Slowest relaxation of a stirred mixture of 3 species

N particles react by
2A ⇌ A + C, k = 1 forward, 1 back
A + B ⇌ A + C, k = 2 forward, 1 back
at rates k·nn′/N, or k·n(n − 1)/N for like reactants. Bound the master equation's least nonzero decay rate Δ, over all compositions, as N → ∞.

All bounds are rounded outwards (lower ones down, upper ones up). The percentage width comes from the printed bounds.

Write dp/dt = −Hp/N. Detailed balance holds at A:B:C = 2:1:2, so H is similar to a sum of positive terms hᵢⱼ, one for each pair of particles. Two particles: H = [[2,0,−1], [0,2,−1], [−2,−2,2]] on AA,AB,AC; and H = 0 on any other pair. So a pair term has norm 4.

Upper bounds. The fractions obey a′ = −a² + ac, b′ = −2ab + ac, c′ = a² + 2ab − 2ac. Near an equilibrium, linear observables are eigenfunctions up to an error of order 1/√N, so each nonzero eigenvalue x of the linearized dynamics is at least Δ. Among the species present, its matrix is minus the Jacobian. For absent species it is instead minus the rate matrix of one such particle in that background, which counts as lost when a reaction leaves two of them. For example, by composition A:B:C,
0:1:0 has [[2,0,0], [0,0,0], [0,0,0]], x²(x − 2) = 0, so Δ ≤ 2.
0:0:1 has [[2,0,0], [0,0,0], [0,0,0]], x²(x − 2) = 0, so Δ ≤ 2.
0:1:2 has [[2,0,0], [0,0,0], [0,0,0]]/3, x²(3x − 2) = 0, so Δ ≤ 2/3.
2:1:2 has [[2,0,−2], [0,4,−2], [−2,−4,4]]/5, x(5x² − 10x + 4) = 0, so Δ ≤ (5 − √5)/5 ≤ 0.5528.

Lower bounds. H² sums products of pair terms that coincide (≥ 0), share one particle (T) or are disjoint (R ≥ 0). If T + tR ≥ κH for n particles and some fixed t, averaging over the n-subsets of N particles gives T + tR(n − 3)/(N − 3) ≥ κH(N − 2)/(n − 2). For large N the left side is at most H², so Δ ≥ κ/(n − 2). For n = 3, κ is the least generalized eigenvalue away from the zero mode. On the class of connected states on which H acts:
AAA,AAB,AAC,ABB,ABC,ACC: H = [[6,0,−2,0,0,0], [0,6,−2,0,−1,0], [−6,−4,6,0,0,−2], [0,0,0,4,−1,0], [0,−2,0,−4,4,−2], [0,0,−2,0,−2,4]], T = [[30,4,−16,0,0,4], [6,28,−16,0,−6,6], [−48,−32,38,0,6,−12], [0,0,0,8,−4,2], [0,−12,6,−16,12,−8], [12,12,−12,8,−8,8]], 5κ⁵ − 73κ⁴ + 344κ³ − 580κ² + 220κ − 12 = 0, κ = 0.06539
So Δ ≥ 0.0653.

Lower bounds on Δ as n grows. Knabe's version uses only the n-particle gap ε and the pair term's norm, and the other columns are κ/(n − 2):
n | largest matrix | gap ε of H ≥ | Knabe (ε − 4)/(n − 2) | t = 0 | t = 1 | t = 100 | seconds
3 | 6 | 2.13 | none | 0.0653 | 0.0653 | 0.0653 | 0.01
4 | 10 | 2.276 | none | 0.0661 | 0.0809 | 0.137 | 0.02
5 | 15 | 2.441 | none | 0.0668 | 0.0963 | 0.204 | 0.02
7 | 28 | 2.838 | none | 0.0679 | 0.126 | 0.320 | 0.02
10 | 55 | 3.622 | none | 0.0690 | 0.171 | 0.438 | 0.03
15 | 120 | 5.449 | 0.111 | 0.0703 | 0.243 | 0.526 | 0.06
25 | 325 | 10.75 | 27/92 | 0.0717 | 0.368 | 0.5510 | 0.6

So 0.5510 ≤ Δ ≤ 0.5528, a width of 0.33% of the upper bound. A worst state (uncertified) at n = 25, t = 100 has mean composition 40:21:39%, against 40:20:40% for the best equilibrium above.